Lehmann's bounds on two ¹Σ⁺ levels of Li₂⁴⁺ beside a charge −1/2 (line, R = 0.6 bohr)

Two electrons move in the continuum around fixed point charges: Li(1), Li(2) and X lie on a line in that order, with spacing R, where R = 0.6. In atomic units Ĥ = h₁ + h₂ + 1/r₁₂, with h = −∇²/2 − 3/r_Li(1) − 3/r_Li(2) + (1/2)/r_X. Energies omit the Coulomb energy among the centres, −(3/2)/0.6 + 9/0.6 − (3/2)/1.2 = 11.25. The point group is C∞v, of whose rotations about the z axis only multiples of 45° are used to sort the states. In the sector ¹Σ⁺ (totally symmetric), the levels are E₀ ≤ E₁ ≤ …, with each multiplet counted once. Enclose the lowest few together.

Energy bounds are rounded outwards (lower ones and ρ down, upper ones up), and certified gaps are rounded up. The height above E₀ and its percentage come from the printed bounds.

The states of h below −1.3 are counted by the eigenvalues above 1 of its Birman–Schwinger kernel. Expanding that in 1518 Sturmians, with a bound on the rest, shows that eigenvalue number 15 is at most 0.911, so there are only 14: 6×σ + 3×π + δ. Gaussian orbitals |i⟩ approximate those, and 3×π + 5×σ + δ more allow for correlation. Bounds on their residuals prove h ≥ Σ eᵢ|i⟩⟨i| − 1.3(1 − P), where P projects on all 27. These are the main ones used below, with their radius about the centre of |charge|, their mean inverse distance from each kind of centre (which shows where they sit) and their e:

orbital | √⟨r²⟩ | ⟨1/r_Li(1)⟩ | ⟨1/r_Li(2)⟩ | ⟨1/r_X⟩ | e
1σ | 0.500 | 2.79 | 2.61 | 1.12 | −9.832
2σ | 0.750 | 2.11 | 2.23 | 1.27 | −5.222
3σ | 1.51 | 0.99 | 0.88 | 0.72 | −2.967
4σ | 2.1 | 0.73 | 0.76 | 0.58 | −1.979
5σ | 2.0 | 0.64 | 0.65 | 0.75 | −1.699
6σ | 3.1 | 0.49 | 0.45 | 0.40 | −1.424

Without repulsion a configuration has its bare energy, the sum of its e. A state with an electron outside P is only known to lie above −9.832 − 1.3 = −11.132, a ceiling on every bound from these orbitals. Bazley's projection restores part of the repulsion: by Cauchy–Schwarz, 1/r₁₂ is at least the operator that is (Q r₁₂ Q)⁻¹ on a set Q of configurations and 0 elsewhere, so that replacement lowers every level.

Alone in Q, a configuration is lifted by 1/⟨r₁₂⟩, which is less than its true ⟨1/r₁₂⟩, while the others stay at their bare energies. The lowest few are:

sector | configuration | bare | ⟨r₁₂⟩ | bare + 1/⟨r₁₂⟩ | ⟨1/r₁₂⟩
¹Σ⁺ | (1σ)² | −9.832 − 9.832 = −19.664 | 0.6298 | −18.08 | 2.09
¹Σ⁺ | 1σ 2σ | −9.832 − 5.222 = −15.054 | 0.6768 | −13.58 | 2.05
¹Σ⁺ | 1σ 3σ | −9.832 − 2.967 = −12.799 | 1.455 | −12.11 | 0.942
¹Σ⁺ | 1σ 4σ | −9.832 − 1.979 = −11.811 | 1.968 | −11.30 | 0.699
¹Σ⁺ | 1σ 5σ | −9.832 − 1.699 = −11.531 | 1.933 | −11.01 | 0.639
¹Σ⁺ | 1σ 6σ | −9.832 − 1.424 = −11.256 | 2.933 | −10.92 | 0.470
¹Σ⁺ | (2σ)² | −5.222 − 5.222 = −10.444 | 0.9397 | −9.38 | 1.50

That projection supplies a ρ ≤ Eₙ. Take the lowest n Ritz functions ψ of K correlated Gaussians, with upper bounds λ and residuals r = (Ĥ − λ)ψ. If their matrix of (Ĥ − x)(Ĥ − ρ) has k negative eigenvalues, then at least k levels lie between x and ρ, so Eₙ₋ₖ > x. That is Lehmann's bound. Even with half its kinetic energy, h is certified to stay above −14.8. So with T the electrons' kinetic energy and any s > 0, Ĥ + c ≥ (T + s)/2 for c = 29.6 + s/2. Dividing the product by Ĥ + c gives a weighted bound, in which (ρ + c)μ takes the place of ‖r‖² when x is near λ, for a certified μ ≥ 2⟨r|(T + s)⁻¹|r⟩. For comparison, "one by one" estimates the gap from applying that to single functions from the top down, each taking as its ρ the better of the result for the level above and Bazley's bound on it.

¹Σ⁺ has 11·12/2 (σ⊗σ) + 6·7/2 (π⊗π) + 2·3/2 (δ⊗δ) = 90 configurations. With Q made from the lowest orbitals:

orbitals | size of Q | E₀ ≥ | E₁ ≥ | E₂ ≥
1 | 1 | −18.077 | −15.054 | −12.799
2 | 3 | −18.036 | −13.577 | −12.799
4 | 4 | −18.025 | −13.577 | −12.799
5 | 7 | −17.990 | −13.575 | −12.076
8 | 13 | −17.983 | −13.530 | −12.072
14 | 28 | −17.970 | −13.525 | −12.047
19 | 56 | −17.898 | −13.406 | −12.000
27 | 90 | −17.777 | −13.313 | −11.956

Take n = 2, ρ = −11.956, s = 5 and c = 32.1. In brackets is each Ritz value's gap to its weighted lower bound, with both rounded outwards:

K | λ₀ | λ₁ | seconds
8 | −17.549 (0.978) | −12.983 (4.821) | 0.1
16 | −17.643 (0.292) | −13.125 (1.815) | 0.3
32 | −17.669 (0.071) | −13.175 (0.396) | 0.7
64 | −17.6765 (0.0085) | −13.185 (0.055) | 1.8
128 | −17.67731 (0.00099) | −13.1862 (0.0078) | 5.7
256 | −17.67739 (0.00013) | −13.18642 (0.00092) | 24

At K = 256, the certified gaps compare with the estimates from the matrix's diagonal alone:

level | ‖r‖²/(ρ − λ) | unweighted gap | μ(ρ + c)/(ρ − λ) | weighted gap | one by one
E₀ | 1.19/5.72139 ≈ 0.21 | 0.21 | 3.39×10⁻⁵·20.144/5.72139 ≈ 0.00012 | 0.00013 | 0.00014
E₁ | 1.14/1.23042 ≈ 0.93 | 0.93 | 5.61×10⁻⁵·20.144/1.23042 ≈ 0.00092 | 0.00092 | 0.00092

level | leading configurations (uncertified) | best enclosure | height above E₀
E₀ | (1σ)² 99% | [−17.67752, −17.67739] | —
E₁ | 1σ 2σ 96% | [−13.18734, −13.18642] | [4.49005, 4.49110] (±0.012%)